A one-dimensional mixture of two Bose gases and one Fermi gas with contact repulsion

Spinless particles fill an infinite line, with ħ = 1, total density 1 and pair potentials λc δ(x − x′). We bound the ground-state energy per particle, E, at λ = 0.05, 0.1, 0.5 and 2.

Species | Density | Mass | c with A | c with B | c with C
A (boson) | 0.6 | 1 | 4 | 2 | 4
B (boson) | 0.2 | 2 | 2 | 5 | 3
C (fermion) | 0.2 | 2 | 4 | 3 | –

Bounds on E and e(γ) are rounded outwards (lower ones down, upper ones up). Gaps come from the printed numbers.

A Lieb–Liniger gas of density n, inverse mass μ and coupling g has the energy density μn³e(γ)/2, with γ = g/(μn). Here e rises from γ at weak coupling to π²/3, and is enclosed from its integral equation, at the unrounded γ. The lowest state of any symmetry is bosonic, so this is a lower bound for any set of species that share μ and g. Split H into such pieces, where the μ's of those that hold a species add to at most its 1/mass, and the g's of those that hold a pair to at most its λc. The pieces' energies add to a lower bound. Like fermions never meet, so their coupling counts as ∞.

λ | Piece | n | μ | g | γ | e(γ) ≥ | Energy
0.05 | ABC | 1 | 0.26 | 0.1 | 0.385 | 0.2928 | 0.03806
0.05 | AC | 0.8 | 0.21 | 0.1 | 0.595 | 0.4230 | 0.02274
0.05 | BC | 0.4 | 0.03 | 0.05 | 4.17 | 1.618 | 0.00155
0.05 | B | 0.2 | 0.21 | 0.1 | 2.38 | 1.175 | 0.00099
So E ≥ 0.0633.
0.1 | ABC | 1 | 0.28 | 0.2 | 0.714 | 0.4906 | 0.06868
0.1 | AC | 0.8 | 0.197 | 0.174 | 1.10 | 0.6890 | 0.03475
0.1 | BC | 0.4 | 0.023 | 0.1 | 10.9 | 2.368 | 0.00174
0.1 | A | 0.6 | 0.523 | 0.026 | 0.0829 | 0.07317 | 0.00413
0.1 | B | 0.2 | 0.197 | 0.2 | 5.08 | 1.781 | 0.00140
So E ≥ 0.1107. Unused coupling: AC 0.026.
0.5 | ABC | 1 | 0.4 | 1 | 2.50 | 1.211 | 0.2422
0.5 | AC | 0.8 | 0.0982 | 0.35 | 4.46 | 1.673 | 0.0421
0.5 | A | 0.6 | 0.5018 | 0.65 | 2.16 | 1.104 | 0.0598
0.5 | B | 0.2 | 0.1 | 1.5 | 75.0 | 3.121 | 0.0012
0.5 | C | 0.2 | 0.0018 | ∞ | ∞ | 3.289 | 0.00002
So E ≥ 0.345. Unused coupling: AC 0.65, BC 0.5.
2 | ABC | 1 | 0.5 | 4 | 8.00 | 2.146 | 0.5365
2 | A | 0.6 | 0.5 | 4 | 13.3 | 2.501 | 0.1351
So E ≥ 0.671. Unused coupling: AC 4, BB 6, BC 2.

From above, a group of species shares one Lieb–Liniger wavefunction, with μ averaged over its particles and g over its pairs. Groups that overlap are independent, and add the mean field λc n n′ for each two of their species. Separate domains divide the line; n is then the density inside one, and its energy is weighted by its share.

λ | Group | Domain (share) | n | μ | g | γ | e(γ) ≤ | Energy
0.05 | A | 1 (1) | 0.6 | 1 | 0.2 | 0.333 | 0.2589 | 0.02796
0.05 | B | 1 (1) | 0.2 | 0.5 | 0.25 | 2.50 | 1.212 | 0.00242
0.05 | C | 1 (1) | 0.2 | 0.5 | ∞ | ∞ | 3.290 | 0.00658
Mean field adds 0.04200, so E ≤ 0.0790.
0.1 | A | 1 (1) | 0.6 | 1 | 0.4 | 0.667 | 0.4641 | 0.05012
0.1 | B | 1 (1) | 0.2 | 0.5 | 0.5 | 5.00 | 1.769 | 0.00354
0.1 | C | 1 (1) | 0.2 | 0.5 | ∞ | ∞ | 3.290 | 0.00658
Mean field adds 0.08400, so E ≤ 0.1443.
0.5 | AB | 1 (0.74) | 40/37 | 0.875 | 53/32 | 1.75 | 0.9605 | 0.3929
0.5 | C | 2 (0.26) | 10/13 | 0.5 | ∞ | ∞ | 3.290 | 0.0973
So E ≤ 0.491.
2 | AB | 1 (0.79) | 80/79 | 0.875 | 6.625 | 7.48 | 2.0944 | 0.7517
2 | C | 2 (0.21) | 20/21 | 0.5 | ∞ | ∞ | 3.2899 | 0.1492
So E ≤ 0.901.

Method | λ = 0.05 | λ = 0.1 | λ = 0.5 | λ = 2
E ≥, pieces of one species (0.02 s per λ) | 0.0369 | 0.0602 | 0.167 | 0.283
E ≥, pieces of up to two species (0.05 s) | 0.0553 | 0.0968 | 0.310 | 0.591
E ≥, pieces of up to three species (0.07 s) | 0.0633 | 0.1107 | 0.345 | 0.671
E ≤, all independent | 0.0790 | 0.1443 | 0.588 | 1.964
E ≤, one group | 1.3160 | 1.3160 | 1.316 | 1.316
E ≤, all apart | 0.1339 | 0.2097 | 0.547 | 0.940
E ≤, best grouping | 0.0790 | 0.1443 | 0.491 | 0.901
best gap/upper bound | 20% | 23% | 30% | 26%